Gap of a frustration-free condensate with 3 modes

N bosons with annihilators a, b, c have the Hamiltonian H/N, where H = B₁†B₁ + B₂†B₂ + B₃†B₃ + B₄†B₄ and
B₁ = a² − ab
B₂ = a² − bc
B₃ = ac − c²
B₄ = b² − c²
Bound the least nonzero level Δ as N → ∞.

All bounds are rounded outwards (lower ones down, upper ones up). The percentage width comes from the printed bounds.

H is a sum of positive terms hᵢⱼ, one for each pair of particles. On monomials in the creation operators it acts by differentiation, and is an integer matrix. Two particles: H = [[4,−1,−1], [−2,1,0], [−2,0,1]] on a²,ab,bc; H = [[1,0,−2], [0,2,−2], [−1,−2,4]] on ac,b²,c². So a pair term has norm at most 5.562.

Upper bounds. A condensate φ on which every B vanishes has zero energy. Move one boson to an eigenvector of the weighted sum of ∇B∇Bᵀ/|φ|². That state is an eigenstate of H/N up to an error of order 1/√N, so each nonzero eigenvalue x is at least Δ. For example, by amplitudes a:b:c,
1:1:1 has [[2,−1,−1], [−1,2,−1], [−1,−1,2]], x(x − 3)² = 0, so Δ ≤ 3.

Lower bounds. H² sums products of pair terms that coincide (≥ 0), share one particle (T) or are disjoint (R ≥ 0). If T + tR ≥ κH for n particles and some fixed t, averaging over the n-subsets of N particles gives T + tR(n − 3)/(N − 3) ≥ κH(N − 2)/(n − 2). For large N the left side is at most H², so Δ ≥ κ/(n − 2). For n = 3, κ is the least generalized eigenvalue away from the zero mode. On the class of connected states on which H acts:
a³,a²b,a²c,ab²,abc,ac²,b³,b²c,bc²,c³: H = [[12,−2,0,0,−1,0,0,0,0,0], [−6,6,0,−2,0,0,0,−2,0,0], [0,0,6,0,−1,−2,0,0,−2,0], [0,−2,0,4,0,−2,0,0,0,0], [−6,0,−2,0,3,0,0,0,−2,0], [0,0,−2,−2,0,6,0,0,0,−6], [0,0,0,0,0,0,6,0,−2,0], [0,−2,0,0,0,0,0,4,0,−6], [0,0,−2,0,−1,0,−6,0,6,0], [0,0,0,0,0,−2,0,−2,0,12]], T = [[102,−26,2,4,−10,0,0,4,2,0], [−78,30,0,−10,4,4,0,−10,0,12], [6,0,20,0,−2,−14,12,0,−12,12], [12,−10,0,10,0,−8,0,0,0,12], [−60,8,−4,0,10,4,0,0,−8,0], [0,4,−14,−8,2,28,0,8,4,−78], [0,0,4,0,0,0,24,0,−12,0], [12,−10,0,0,0,8,0,18,0,−60], [6,0,−12,0,−4,4,−36,0,26,0], [0,4,4,4,0,−26,0,−20,0,102]], 73κ⁹ − 2300κ⁸ + 27910κ⁷ − 161819κ⁶ + 426739κ⁵ − 149646κ⁴ − 1729004κ³ + 3705821κ² − 2738054κ + 552824 = 0, κ = −2.076
That proves nothing.

Lower bounds on Δ as n grows. Knabe's version uses only the n-particle gap ε and the pair term's norm, and the other columns are κ/(n − 2):
n | largest matrix | gap ε of H ≥ | Knabe (ε − 5.562)/(n − 2) | t = 0 | t = 1 | t = 100 | seconds
3 | 10 | 1.018 | none | fails (≈ −2.1) | fails (≈ −2.1) | fails (≈ −2.1) | 0.01
4 | 15 | 2.886 | none | fails (≈ −0.82) | fails (≈ −0.064) | 1.57 | 0.01
5 | 21 | 5.45 | none | fails (≈ −0.16) | 0.842 | 2.977 | 0.02
7 | 36 | 12.69 | 1.4256 | 0.488 | 1.98 | 2.989 | 0.02
10 | 66 | 24.78 | 2.40 | 0.852 | 2.50 | 2.9941 | 0.03
15 | 136 | 39.86 | 2.63 | 1.09 | 2.69 | 2.9966 | 0.08
25 | 351 | 69.92 | 2.79 | 1.25 | 2.82 | 2.9981 | 0.6

So 2.9981 ≤ Δ ≤ 3, a width of 0.063% of the upper bound. A worst state (uncertified) at n = 25, t = 100 has mean composition 33:33:34%, against 33:33:33% (100% in all before rounding) for the best condensate above.